The best order of 7 unequal parallel dipoles on a ring

7 classical particles move on a circle of radius 1: 4 of kind A (moment q = 2), 2 of kind B (moment q = 6) and 1 of kind C (moment q = 9). A pair at chord distance r adds qq′/r³. Find the order in the ground state, and enclose its energy E₀.

Bounds, including the cost of other orders, are rounded outwards (lower ones down, upper ones up), and the closest rival's energy down and its slack up. Percentages come from the printed bounds.

Clusters first. Each pair is best off diametrically opposite, which gives AA 6 × 0.5, AB 8 × 1.5, AC 4 × 2.25, BB 1 × 4.5, BC 2 × 6.75. So E₀ ≥ 42. The sum of a triple's three such pair energies has the minimum (certified as below) AAA 2.309 (×4), AAB 5.142 (×12), AAC 7.112 (×6), ABB 10.881 (×4), ABC 14.856 (×8), BBC 27.509 (×1). Each pair lies in 5 triples, and dividing the total by 5 gives E₀ ≥ 60.69. The 35 clusters of 4, divided by 10, give 83.04. The 21 clusters of 5, divided by 10, give 110.10.

In a fixed cyclic order a pair's angle θ stays between 0 and 2π, and with r = 2 sin(θ/2) its energy has a second derivative of at least (3/32)qq′. Under shifts δ with Σqδ = 0, the pairs' Taylor terms ½ × (3/32)qq′(δ − δ′)² add up to (87/64)Σqδ², as Σq = 29. So trial angles with net torques G (per radian) bound their whole order by E ≥ E_trial − Σ (16/87)G²/q. Take AABABAC at 0, 39.7, 90.7, 142.3, 193.9, 245.9, 303.3 degrees. For each later particle, a row gives the distance, the pair energy and the torque on that particle, each calculated from the angles.
A₁ | 0.679, 12.771, 53.064 | 1.423, 4.1661, 6.173 | 1.893, 0.5899, 0.302 | 1.985, 1.5336, −0.28 | 1.678, 0.8462, −0.823 | 0.95, 21.0134, −58.417
A₂ | 0.861, 18.7991, 59.12 | 1.561, 1.0519, 1.264 | 1.95, 1.6196, 0.556 | 1.948, 0.5412, −0.189 | 1.491, 5.431, −7.284
B₃ | 0.87, 18.1941, 56.455 | 1.567, 9.3492, 11.115 | 1.953, 1.6101, 0.531 | 1.92, 7.634, −3.349
A₄ | 0.87, 18.1941, 56.455 | 1.572, 1.0302, 1.216 | 1.973, 2.3452, 0.589
B₅ | 0.877, 17.806, 54.761 | 1.632, 12.4169, 13.187
A₆ | 0.96, 20.3167, 55.664
particle | G | slack
A₁ | −0.019 | 3.3×10⁻⁵
A₂ | −0.403 | 0.015
B₃ | 0.541 | 0.0090
A₄ | −0.239 | 0.0053
B₅ | −0.102 | 0.00032
A₆ | −0.168 | 0.0026
C₇ | 0.39 | 0.0031
The rows' pair energies sum to 40.9202 + 27.4428 + 36.7874 + 21.5695 + 30.2229 + 20.3167. The minimum for AABABAC is therefore in [177.224, 177.260].

trial for AABABAC | lower | upper | gap/E₀
equal spacing | −384 | 185 | 321%
equilibrium rounded to 5° | 79 | 179 | 56%
equilibrium rounded to 1° | 174.4 | 177.3 | 1.6%
equilibrium rounded to 0.1° | 177.224 | 177.260 | 0.020%
Measured from the final upper bound, the cluster bounds leave 76%, 66%, 53% and 38%.

The closest rival, AABACAB, taken at 0, 39.4, 90.3, 142.3, 199.7, 257.1, 309.1, has the torques 0.174, −0.174, 0.479, −0.419, 0, 0.419, −0.479, so it can't go below its energy less its slack, 177.591 − 0.052 = 177.539. Certifying all 9 orders (up to rotation and reflection) at their equilibria, in interval arithmetic, took 0.02 s.
rank | order | spacings, each to the nearest degree | E, at least
1 | AABABAC | 40, 51, 52, 52, 52, 57, 57 | 177.2589
2 | AABACAB | 39, 51, 52, 57, 57, 52, 51 | 177.590
3 | AABBAAC | 40, 51, 66, 51, 40, 57, 57 | 178.95
4 | AAABBAC | 39, 39, 51, 66, 52, 57, 56 | 179.71
5 | AABAABC | 39, 51, 51, 39, 51, 72, 56 | 180.40
6 | AAABABC | 39, 39, 51, 51, 52, 72, 56 | 180.83
7 | AAABACB | 39, 39, 50, 52, 57, 72, 51 | 181.22
8 | AAAABBC | 39, 38, 39, 50, 66, 72, 56 | 183.75
9 | AAAABCB | 38, 38, 38, 50, 72, 72, 50 | 185.13
The first equilibrium's energy is at most 177.2590. So 177.2589 ≤ E₀ ≤ 177.2590, and the ground state is AABABAC. Any inequivalent order costs at least 0.33 more, about 0.19% of E₀.